Entropy of the five-colouring problem on a two-dimensional net with coordination 2 and 4

The infinite net has sites A, B and C in each cell (x,y). The bonds are A–A(0,1), A–B, A–C(−1,0), B–C, C–C(0,1) and their translates, where a bare letter means cell 0. Each site has one of the colours a, b, c, d, e, and δᵢⱼ is 1 for equal colours and 0 otherwise. The Boltzmann weight has a factor (1 − δᵢⱼ) for each bond. Z sums these weights on a box of N sites with free boundaries. Bound p = lim (ln Z)/N, the entropy per site.

Bounds are rounded outwards (lower ones down, upper ones up). Gaps and percentages come from the printed numbers.

Label sublattices by x + y mod 2, and give the states a, b, c, d, e independent probabilities (0, 1/3, 1/3, 1/3, 0) on A₀, B₁ and C₀; (1/2, 0, 0, 0, 1/2) on A₁, B₀ and C₁, which breaks no exclusion. No state has an entropy above p, so p ≥ 0.8958.

Order the sites by y, then x, then letter, and write the weight as a product of one factor W per site, which depends on that site and on a few earlier ones, its shield. Summing over the last site turns its W into a number R(shield), and so on backwards, so each site multiplies Z by between min R and max R. Moving a positive factor from some sites in one W to their translates in another leaves p unchanged, and can make R more even. Each site is numbered 0, and its shield 1, 2, … is the first k of its list, but always includes those before the semicolon, with which it interacts.
A: C(−1,0), A(0,−1); C(0,−1), A(1,−1), A(−1,0), C(−2,0), C(1,−1), A(2,−1)
B: A; C(0,−1), A(1,−1), C(1,−1), A(2,−1), C(−1,0), C(2,−1), A(−1,0)
C: B, C(0,−1); A(1,−1), A, C(1,−1), A(2,−1), C(−1,0), C(2,−1)
Shield states are listed up to permuting the colours. States that break an exclusion within the shield cannot occur, and are left out.

With nothing moved, only the sites that interact with site 0 matter.
A: W = (1 − δ₀₁)(1 − δ₀₂), so R(aa) = 4, R(ab) = 3.
B: W = (1 − δ₀₁), and R = 4 always.
C: W = (1 − δ₀₁)(1 − δ₀₂), so R(aa) = 4, R(ab) = 3.
Hence 3 × 4 × 3 ≤ e^(3p) ≤ 4 × 4 × 4, and 1.194 ≤ p ≤ 1.387.

At k = 2, move factors from 1,2 of C to 0,2 of B.
A: W = (1 − δ₀₁)(1 − δ₀₂), so R(aa) = 4, R(ab) = 3.
B: W = (1 − δ₀₁) · (4/3)^δ₀₂, so R(aa) = 4, R(ab) = 4/3 + 3 = 13/3.
C: W = (1 − δ₀₁)(1 − δ₀₂) · (3/4)^δ₁₂, and R = 4×3/4 = 3 always.
Hence 3 × 4 × 3 ≤ e^(3p) ≤ 4 × 13/3 × 3, and 1.194 ≤ p ≤ 1.318.

At k = 3, move factors from 1,2 of A to 0,3 of C; 1,2 of B to 0,3 of A; 1,2 of C to 0,2 of B and 1,3 of C to 0,3 of B.
A: W = (1 − δ₀₁)(1 − δ₀₂) · (3/4)^δ₁₂ · (13/14)^δ₀₃, so R(aaa) = R(aba) = R(abb) = 4×3/4 = 3, R(aab) = 39/56 + 3×3/4 = 165/56, R(abc) = 13/14 + 2 = 41/14.
B: With the exclusion already obeyed on 2–3, W = (1 − δ₀₁) · (14/13)^δ₁₂ · (13/10)^δ₀₂ · (9/10)^δ₀₃, so R(aab) = R(abc) = 63/65 + 3×14/13 = 21/5, R(aba) = 13/10 + 3 = 43/10.
C: With the exclusion already obeyed on 2–3, W = (1 − δ₀₁)(1 − δ₀₂) · (4/3)^δ₀₃ · (10/13)^δ₁₂ · (10/9)^δ₁₃, and R = 40/39 + 3×10/13 = 10/3 always.
Hence 41/14 × 21/5 × 10/3 ≤ e^(3p) ≤ 3 × 43/10 × 10/3, and 1.237 ≤ p ≤ 1.254.

At k = 4, move factors from 1,2 of A to 0,3 of C; 1,2 of B to 0,3 of A; 1,3 of B to 0,4 of A; 1,2 of C to 0,2 of B and 1,3 of C to 0,3 of B.
A: With the exclusion already obeyed on 3–4, W = (1 − δ₀₁)(1 − δ₀₂) · (3/4)^δ₁₂ · (13/14)^δ₀₃ · (40/39)^δ₀₄, so R(aaab) = 157/52, R(aaba) = 165/56, R(aabc) = 2159/728, R(abab) = R(abba) = 3, R(abac) = R(abbc) = 40/39 + 2 = 118/39, R(abca) = R(abcb) = 13/14 + 2 = 41/14, R(abcd) = 1613/546.
B: With the exclusion already obeyed on 2–3, W = (1 − δ₀₁) · (14/13)^δ₁₂ · (39/40)^δ₁₃ · (13/10)^δ₀₂ · (9/10)^δ₀₃, so R(abaa) = R(abab) = R(abac) = 507/400 + 3×39/40 = 1677/400, and otherwise R = 21/5.
C: With the exclusion already obeyed on 2–3 and 1–4, W = (1 − δ₀₁)(1 − δ₀₂) · (4/3)^δ₀₃ · (10/13)^δ₁₂ · (10/9)^δ₁₃, and R = 40/39 + 3×10/13 = 10/3 always.
Hence 41/14 × 1677/400 × 10/3 ≤ e^(3p) ≤ 118/39 × 21/5 × 10/3, and 1.237 ≤ p ≤ 1.249.

Next, arbitrary moved factors are optimized for each side separately, the lower one by a local search. The upper bound is then the Markov entropy decomposition, which replaces the entropy per site by that of a site given its shield. Gaps are relative to Δ ≈ 1.24, the midpoint of the best bounds.
k | shield states | p ≥ | p ≤ | gap/Δ | time
1 | 5 | 1.194 | 1.387 | 16% | 0.06 s
2 | 6 | 1.194 | 1.318 | 10% | 0.06 s
3 | 11 | 1.238 | 1.254 | 1.3% | 0.06 s
4 | 27 | 1.2402 | 1.2484 | 0.66% | 0.08 s
5 | 91 | 1.2402 | 1.2443 | 0.33% | 0.1 s
6 | 285 | 1.2416 | 1.2438 | 0.18% | 0.2 s
7 | 1,197 | 1.24283 | 1.24317 | 0.027% | 0.7 s
8 | 5,112 | 1.24295 | 1.24315 | 0.016% | 14 s

Adding C(0,−1) for A, A(1,−1) for B and A(1,−1) for C at k = 3 divides the gap by 7.8, while adding C(0,−1) for B at k = 2 removes 36% of it. The Bethe approximation, 1.2375, lies 0.44% of Δ below the best lower bound. At k = 6, the upper bound is 1.387 with nothing moved, no better with one-site factors, 1.2456 with pairs, 1.2440 with triples and 1.2438 with four-site factors, as with all factors.